Hydrogen in a lens-shaped cavity and an electric field

Hard paraboloids keep an electron to r + z < 3 and r − z < 4, with H = −½∇² − 1/r − z, in atomic units. Enclose E, the lowest level with L_z = 0, in the 3D continuum.

Bounds are rounded outwards (lower ones down, upper ones up), as are the least and greatest ratios before they are added. Gaps come from the printed numbers.

The cavity runs from z = −2 to 1.5, so the free atom gives E ≥ −0.5 − 1.5.

With ξ = r + z, η = r − z and ψ = f(ξ)g(η), r(H − ε)ψ/ψ = α(ξ) + β(η) − 1, where
  αf = −ξf″ − f′ + (−0.25ξ² − ½εξ)f,
  βg = −ηg″ − g′ + (0.25η² − ½εη)g.
For positive f and g that vanish at the wall, min α + min β ≥ 1 proves E ≥ ε, and max α + max β ≤ 1 proves E ≤ ε, since (H − ε)ψ/ψ then has one sign (Barta). Put ξ = 3t in f and η = 4t in g, with derivatives in t from now on. When a quotient's numerator and denominator are expanded in t^j(1 − t)^(n − j), it is a weighted mean of the ratios of their coefficients.

At ε = −0.3:
  6αf = −2t f″ − 2f′ + (2.7t − 13.5t²)f, and a finite α needs f″(1) = −f′(1),
  f = (1 − t)(11 − 2t + 7t² − 7t³ + t⁴) = 11 − 13t + 9t² − 14t³ + 8t⁴ − t⁵,
  α = (26 − 16.3t + 52.1t² − 4.1t³ − 113.4t⁴ + 97.2t⁵ − 13.5t⁶)/[6(11 − 2t + 7t² − 7t³ + t⁴)],
  with ratios 26/66 ≈ 0.3939, 139.7/384 ≈ 0.3638, 360.6/972 ≈ 0.3710, 561.3/1326 ≈ 0.4233, 413.9/1002 ≈ 0.4131, 141/390 ≈ 0.3615, 28/60 ≈ 0.4667.
  βg = −0.25t g″ − 0.25g′ + (0.6t + 4t²)g, and a finite β needs g″(1) = −g′(1),
  g = (1 − t)(45 − 81t + 48t² + 11t³ − 23t⁴ + 8t⁵) = 45 − 126t + 129t² − 37t³ − 34t⁴ + 31t⁵ − 8t⁶,
  β = (31.5 − 70.5t + 117.15t² − 173.45t³ + 126.6t⁴ + 30.2t⁵ − 87.2t⁶ + 32t⁷)/(45 − 81t + 48t² + 11t³ − 23t⁴ + 8t⁵),
  with ratios 31.5/45 ≈ 0.7000, 150/234 ≈ 0.6410, 355.65/507 ≈ 0.7015, 457.3/611 ≈ 0.7484, 296.8/456 ≈ 0.6509, 144.8/215 ≈ 0.6735, 42.45/60 ≈ 0.7075, 6.3/8 ≈ 0.7875.
Since 0.361 + 0.641 > 1, E ≥ −0.3.

At ε = −0.1:
  3αf = −t f″ − f′ + (0.45t − 6.75t²)f,
  f = (1 − t)(8 + 4t² − 3t³ − 2t⁴ + t⁵) = 8 − 8t + 4t² − 7t³ + t⁴ + 3t⁵ − t⁶,
  α = (8 − 4.4t + t² + 40.8t³ − 64.35t⁴ + 19.35t⁵ + 13.95t⁶ − 6.75t⁷)/[3(8 + 4t² − 3t³ − 2t⁴ + t⁵)],
  with ratios 8/24 ≈ 0.3333, 51.6/168 ≈ 0.3071, 142.6/516 ≈ 0.2764, 259.8/891 ≈ 0.2916, 300.85/918 ≈ 0.3277, 183.1/555 ≈ 0.3299, 57.4/180 ≈ 0.3189, 7.6/24 ≈ 0.3167.
  βg = −0.25t g″ − 0.25g′ + (0.2t + 4t²)g,
  g = (1 − t)(20 − 33t + 16t² + 9t³ − 12t⁴ + 4t⁵) = 20 − 53t + 49t² − 7t³ − 21t⁴ + 16t⁵ − 4t⁶,
  β = (13.25 − 31.75t + 53.4t² − 64.8t³ + 29.8t⁴ + 33.6t⁵ − 47.2t⁶ + 16t⁷)/(20 − 33t + 16t² + 9t³ − 12t⁴ + 4t⁵),
  with ratios 13.25/20 ≈ 0.6625, 61/107 ≈ 0.5701, 141.15/238 ≈ 0.5931, 189.7/294 ≈ 0.6452, 133.35/224 ≈ 0.5953, 70.2/107 ≈ 0.6561, 19.45/30 ≈ 0.6483, 2.3/4 ≈ 0.5750.
Since 0.334 + 0.663 < 1, E ≤ −0.1.

Polynomials fitted to flatten α and β do better, and are checked exactly. Numerical solutions guide the fits and each ε. The ranges are taken at ε ≈ E, and gaps are relative to the free level's binding 1/2. Degree 2 gave no enclosure.
degree | range of α | range of β | lower | upper | relative gap | seconds
3 | 0.61 | 0.38 | −1.5 | 0.6 | 4.2 | 0.2
4 | 0.081 | 0.16 | −0.47 | 0.00 | 0.94 | 0.2
6 | 0.0035 | 0.012 | −0.202 | −0.178 | 0.048 | 0.1
8 | 7.1e-5 | 5.1e-4 | −0.19165 | −0.19077 | 0.0018 | 0.1
11 | 9.8e-8 | 1.3e-6 | −0.1911711 | −0.1911689 | 4.4e-6 | 0.2
15 | 4.5e-12 | 1.5e-10 | −0.19117002424 | −0.19117002399 | 5.0e-10 | 0.3
α and β approach the separation constants 0.3460 and 0.6540 (uncertified).

Varying the coefficient of z:
coefficient of z | lower | upper
1 | −0.52955 | −0.52954
0 | −0.21170 | −0.21169
−1 | −0.19118 | −0.19117
−2 | −0.39300 | −0.39299
E is concave in that coefficient, so at −1 the chords give −0.03 ≤ ⟨z⟩ ≤ 0.21.